Local energies for a lattice exciton on a Möbius ladder of four rungs

The bonds ⟨ij⟩ are 1–2, 1–5, 1–8, 2–3, 2–6, 3–4, 3–7, 4–5, 4–8, 5–6, 6–7, 7–8. An electron hops with amplitude −t and a hole with −t′. They have energy U on the same site and V on bonded sites. Enclose the lowest eigenvalue E₀ for
  (a) t = 1; t′ = 4; U = −12; V = −1
  (b) t = 2; t′ = 4; U = −3; V = 0
  (c) t = 3; t′ = 3 on 1–5, 2–6, 3–7, 4–8 and 1 elsewhere; U = −4; V = 0

Bounds are rounded outwards (lower ones down, upper ones up). Percentages come from the rounded numbers as printed.

(a) Let ψ depend on the particles' sites, in the order named. No off-diagonal element is positive, so by Perron–Frobenius some ground state is nonnegative and has every symmetry. Up to the site permutations (1 2 3 4 5 6 7 8) and (1 3)(4 8)(5 7), the amplitudes (with their weights) are ψ₁ on [1,1] (8), ψ₂ on [1,2] (16), ψ₃ on [1,3] (16), ψ₄ on [1,4] (16), ψ₅ on [1,5] (8). The weight w counts the configurations that share an amplitude. H is symmetric for the squared norm Σ wψ², and ⟨H⟩ = Σ wψ(Hψ)/Σ wψ². On the amplitudes, H acts as
  (Hψ)₁ = −12ψ₁ − 10ψ₂ − 5ψ₅
  (Hψ)₂ = −5ψ₁ − ψ₂ − 5ψ₃ − 5ψ₄
  (Hψ)₃ = −5ψ₂ − 5ψ₃ − 5ψ₄
  (Hψ)₄ = −5ψ₂ − 5ψ₃ − 5ψ₅
  (Hψ)₅ = −5ψ₁ − 10ψ₄ − ψ₅
The row sums are −27, −16, −15, −15, −16, so E₀ ≥ −27 (Gershgorin).

For any positive ψ, the lowest level is a weighted average of the entry-by-entry ratios Hψ/ψ, as the overlap of ψ with that nonnegative ground state shows. So the least ratio is a lower bound (Barta), while ⟨H⟩ is an upper bound. ψ = (6, 3, 2, 2, 3) gives Hψ = (−117, −53, −35, −40, −53), with ratios of about −19.5, −17.67, −17.5, −20, −17.67. The least gives E₀ ≥ −20, and ⟨H⟩ = (−5616 − 2544 − 1120 − 1280 − 1272)/(288 + 144 + 64 + 64 + 72) = −1479/79 ≤ −18.7215.

ψ = (15, 7, 5, 5, 7) gives Hψ = (−285, −132, −85, −95, −132), with ratios of about −19, −18.86, −17, −19, −18.86. The least gives E₀ ≥ −19, and ⟨H⟩ = (−34200 − 14784 − 6800 − 7600 − 7392)/(1800 + 784 + 400 + 400 + 392) = −8847/472 ≤ −18.7436.

ψ = (76, 34, 21, 24, 35) gives Hψ = (−1427, −639, −395, −450, −655), with ratios of about −18.78, −18.79, −18.81, −18.75, −18.71. The least gives E₀ ≥ −395/21 ≥ −18.8096, and ⟨H⟩ = (−867616 − 347616 − 132720 − 172800 − 183400)/(46208 + 18496 + 7056 + 9216 + 9800) ≤ −18.7731.

Hence −18.8096 ≤ E₀ ≤ −18.7731, a gap of 0.54% of the trial energy's depth below the best unsymmetrized configuration (at −12). Numerically (uncertified) E₀ ≈ −18.7732, so the lower bound has over 99% of the slack.

(b) Now
  (Hψ)₁ = −3ψ₁ − 12ψ₂ − 6ψ₅
  (Hψ)₂ = −6ψ₁ − 6ψ₃ − 6ψ₄
  (Hψ)₃ = −6ψ₂ − 6ψ₃ − 6ψ₄
  (Hψ)₄ = −6ψ₂ − 6ψ₃ − 6ψ₅
  (Hψ)₅ = −6ψ₁ − 12ψ₄
The row sums are −21, −18, −18, −18, −18, so E₀ ≥ −21.

ψ = (6, 5, 5, 5, 5) gives Hψ = (−108, −96, −90, −90, −96), with ratios −18, −19.2, −18, −18, −19.2. The least gives E₀ ≥ −96/5 = −19.2, and ⟨H⟩ = (−5184 − 7680 − 7200 − 7200 − 3840)/(288 + 400 + 400 + 400 + 200) = −3888/211 ≤ −18.4265.

ψ = (20, 17, 16, 16, 17) gives Hψ = (−366, −312, −294, −300, −312), with ratios of about −18.3, −18.35, −18.375, −18.75, −18.35. The least gives E₀ ≥ −75/4 = −18.75, and ⟨H⟩ = (−58560 − 84864 − 75264 − 76800 − 42432)/(3200 + 4624 + 4096 + 4096 + 2312) ≤ −18.4373.

ψ = (78, 67, 63, 64, 67) gives Hψ = (−1440, −1230, −1164, −1182, −1236), with ratios of about −18.46, −18.36, −18.48, −18.47, −18.45. The least gives E₀ ≥ −388/21 ≥ −18.4762, and ⟨H⟩ = (−898560 − 1318560 − 1173312 − 1210368 − 662496)/(48672 + 71824 + 63504 + 65536 + 35912) ≤ −18.4387.

Hence −18.4762 ≤ E₀ ≤ −18.4387, a gap of 0.24% of the trial energy's depth below the best unsymmetrized configuration (at −3). Numerically E₀ ≈ −18.4388, so the lower bound has over 99% of the slack.

(c) Now
  (Hψ)₁ = −4ψ₁ − 8ψ₂ − 6ψ₅
  (Hψ)₂ = −4ψ₁ − 4ψ₃ − 6ψ₄
  (Hψ)₃ = −4ψ₂ − 6ψ₃ − 4ψ₄
  (Hψ)₄ = −6ψ₂ − 4ψ₃ − 4ψ₅
  (Hψ)₅ = −6ψ₁ − 8ψ₄
The row sums are −18, −14, −14, −14, −14, so E₀ ≥ −18.

ψ = (5, 4, 4, 4, 4) gives Hψ = (−76, −60, −56, −56, −62), with ratios −15.2, −15, −14, −14, −15.5. The least gives E₀ ≥ −31/2 = −15.5, and ⟨H⟩ = (−3040 − 3840 − 3584 − 3584 − 1984)/(200 + 256 + 256 + 256 + 128) = −2004/137 ≤ −14.6277.

ψ = (20, 15, 13, 14, 16) gives Hψ = (−296, −216, −194, −206, −232), with ratios of about −14.8, −14.4, −14.92, −14.71, −14.5. The least gives E₀ ≥ −194/13 ≥ −14.9231, and ⟨H⟩ = (−47360 − 51840 − 40352 − 46144 − 29696)/(3200 + 3600 + 2704 + 3136 + 2048) = −6731/459 ≤ −14.6644.

ψ = (54, 40, 36, 38, 43) gives Hψ = (−794, −588, −528, −556, −628), with ratios of about −14.70, −14.7, −14.67, −14.63, −14.60. The least gives E₀ ≥ −397/27 ≥ −14.7038, and ⟨H⟩ = (−343008 − 376320 − 304128 − 338048 − 216032)/(23328 + 25600 + 20736 + 23104 + 14792) ≤ −14.6665.

Hence −14.7038 ≤ E₀ ≤ −14.6665, a gap of 0.35% of the trial energy's depth below the best unsymmetrized configuration (at −4). Numerically E₀ ≈ −14.6667, so the lower bound has over 99% of the slack.